A one-dimensional mixture of four Bose gases with contact repulsion

Spinless particles fill an infinite line, with ħ = 1, total density 1 and pair potentials λc δ(x − x′). We bound the ground-state energy per particle, E, at λ = 0.02, 0.1, 0.5 and 2.

Species | Density | Mass | c with A | c with B | c with C | c with D
A (boson) | 0.2 | 1 | 4 | 1 | 2 | 0
B (boson) | 0.2 | 4 | 1 | 8 | 3 | 0
C (boson) | 0.3 | 5 | 2 | 3 | 4 | 1
D (boson) | 0.3 | 1 | 0 | 0 | 1 | 6

Bounds on E and e(γ) are rounded outwards (lower ones down, upper ones up). Gaps come from the printed numbers.

A Lieb–Liniger gas of density n, inverse mass μ and coupling g has the energy density μn³e(γ)/2, with γ = g/(μn). Here e rises from γ at weak coupling to π²/3, and is enclosed from its integral equation, at the unrounded γ. The lowest state of any symmetry is bosonic, so this is a lower bound for any set of species that share μ and g. Split H into such pieces, where the μ's of those that hold a species add to at most its 1/mass, and the g's of those that hold a pair to at most its λc. The pieces' energies add to a lower bound.

λ | Piece | n | μ | g | γ | e(γ) ≥ | Energy
0.02 | ABC | 0.7 | 0.06 | 0.02 | 0.476 | 0.3512 | 0.003614
0.02 | BC | 0.5 | 0.078 | 0.04 | 1.03 | 0.6516 | 0.003177
0.02 | CD | 0.6 | 0.062 | 0.02 | 0.538 | 0.3888 | 0.002603
0.02 | A | 0.2 | 0.94 | 0.06 | 0.319 | 0.2491 | 0.000937
0.02 | B | 0.2 | 0.112 | 0.1 | 4.46 | 1.675 | 0.000750
0.02 | D | 0.3 | 0.938 | 0.1 | 0.355 | 0.2735 | 0.003463
So E ≥ 0.01454. Unused coupling: AC 0.02.
0.1 | ABC | 0.7 | 0.066 | 0.1 | 2.16 | 1.106 | 0.01252
0.1 | BC | 0.5 | 0.076 | 0.2 | 5.26 | 1.811 | 0.00860
0.1 | CD | 0.6 | 0.058 | 0.1 | 2.87 | 1.318 | 0.00826
0.1 | A | 0.2 | 0.934 | 0.3 | 1.61 | 0.9047 | 0.00338
0.1 | B | 0.2 | 0.108 | 0.5 | 23.1 | 2.791 | 0.00121
0.1 | D | 0.3 | 0.942 | 0.5 | 1.77 | 0.9672 | 0.01230
So E ≥ 0.0462. Unused coupling: AC 0.1.
0.5 | ABC | 0.7 | 0.12 | 0.5 | 5.95 | 1.912 | 0.0393
0.5 | BC | 0.5 | 0.018 | 1 | 111 | 3.174 | 0.0036
0.5 | CD | 0.6 | 0.062 | 0.5 | 13.4 | 2.506 | 0.0168
0.5 | A | 0.2 | 0.88 | 1.5 | 8.52 | 2.194 | 0.0077
0.5 | B | 0.2 | 0.112 | 2.5 | 112 | 3.175 | 0.0014
0.5 | D | 0.3 | 0.938 | 2.5 | 8.88 | 2.225 | 0.0282
So E ≥ 0.097. Unused coupling: AC 0.5.
2 | ABC | 0.7 | 0.2 | 1.89 | 13.5 | 2.509 | 0.0861
2 | AB | 0.4 | 0.05 | 0.11 | 5.50 | 1.847 | 0.0030
2 | A | 0.2 | 0.75 | 6 | 40.0 | 2.984 | 0.0090
2 | D | 0.3 | 1 | 12 | 40.0 | 2.984 | 0.0403
So E ≥ 0.138. Unused coupling: AC 2.11, BB 14, BC 4.11, CC 6.11, CD 2.

From above, a group of species shares one Lieb–Liniger wavefunction, with μ averaged over its particles and g over its pairs. Groups that overlap are independent, and add the mean field λc n n′ for each two of their species. Separate domains divide the line; n is then the density inside one, and its energy is weighted by its share.

λ | Group | Domain (share) | n | μ | g | γ | e(γ) ≤ | Energy
0.02 | A | 1 (1) | 0.2 | 1 | 0.08 | 0.400 | 0.3030 | 0.001212
0.02 | BC | 1 (1) | 0.5 | 0.22 | 0.0832 | 0.756 | 0.5137 | 0.007063
0.02 | D | 1 (1) | 0.3 | 1 | 0.12 | 0.400 | 0.3030 | 0.004091
Mean field adds 0.005000, so E ≤ 0.01737.
0.1 | A | 1 (1) | 0.2 | 1 | 0.4 | 2.00 | 1.051 | 0.00420
0.1 | BC | 1 (1) | 0.5 | 0.22 | 0.416 | 3.78 | 1.539 | 0.02116
0.1 | D | 1 (1) | 0.3 | 1 | 0.6 | 2.00 | 1.051 | 0.01419
Mean field adds 0.02500, so E ≤ 0.0646.
0.5 | A | 1 (0.65) | 4/13 | 1 | 2 | 6.50 | 1.984 | 0.0188
0.5 | B | 1 (0.65) | 4/13 | 0.25 | 4 | 52.0 | 3.052 | 0.0072
0.5 | D | 1 (0.65) | 6/13 | 1 | 3 | 6.50 | 1.984 | 0.0634
0.5 | C | 2 (0.35) | 6/7 | 0.2 | 2 | 11.7 | 2.417 | 0.0533
Mean field adds 0.0308, so E ≤ 0.174.
2 | AB | 1 (0.69) | 40/69 | 0.625 | 7 | 19.3 | 2.708 | 0.1138
2 | D | 1 (0.69) | 10/23 | 1 | 12 | 27.6 | 2.863 | 0.0812
2 | C | 2 (0.31) | 30/31 | 0.2 | 8 | 41.3 | 2.994 | 0.0841
So E ≤ 0.280.

Method | λ = 0.02 | λ = 0.1 | λ = 0.5 | λ = 2
E ≥, pieces of one species (0.04 s per λ) | 0.00884 | 0.0263 | 0.051 | 0.064
E ≥, pieces of up to two species (0.08 s) | 0.01348 | 0.0424 | 0.086 | 0.119
E ≥, pieces of up to three species (0.09 s) | 0.01454 | 0.0462 | 0.097 | 0.138
E ≥, pieces of up to four species (0.08 s) | 0.01454 | 0.0462 | 0.097 | 0.138
E ≤, all independent | 0.01745 | 0.0694 | 0.267 | 0.925
E ≤, one group | 0.01994 | 0.0859 | 0.303 | 0.635
E ≤, all apart | 0.04210 | 0.1579 | 0.427 | 0.678
E ≤, best grouping | 0.01737 | 0.0646 | 0.174 | 0.280
best gap/upper bound | 16% | 28% | 44% | 51%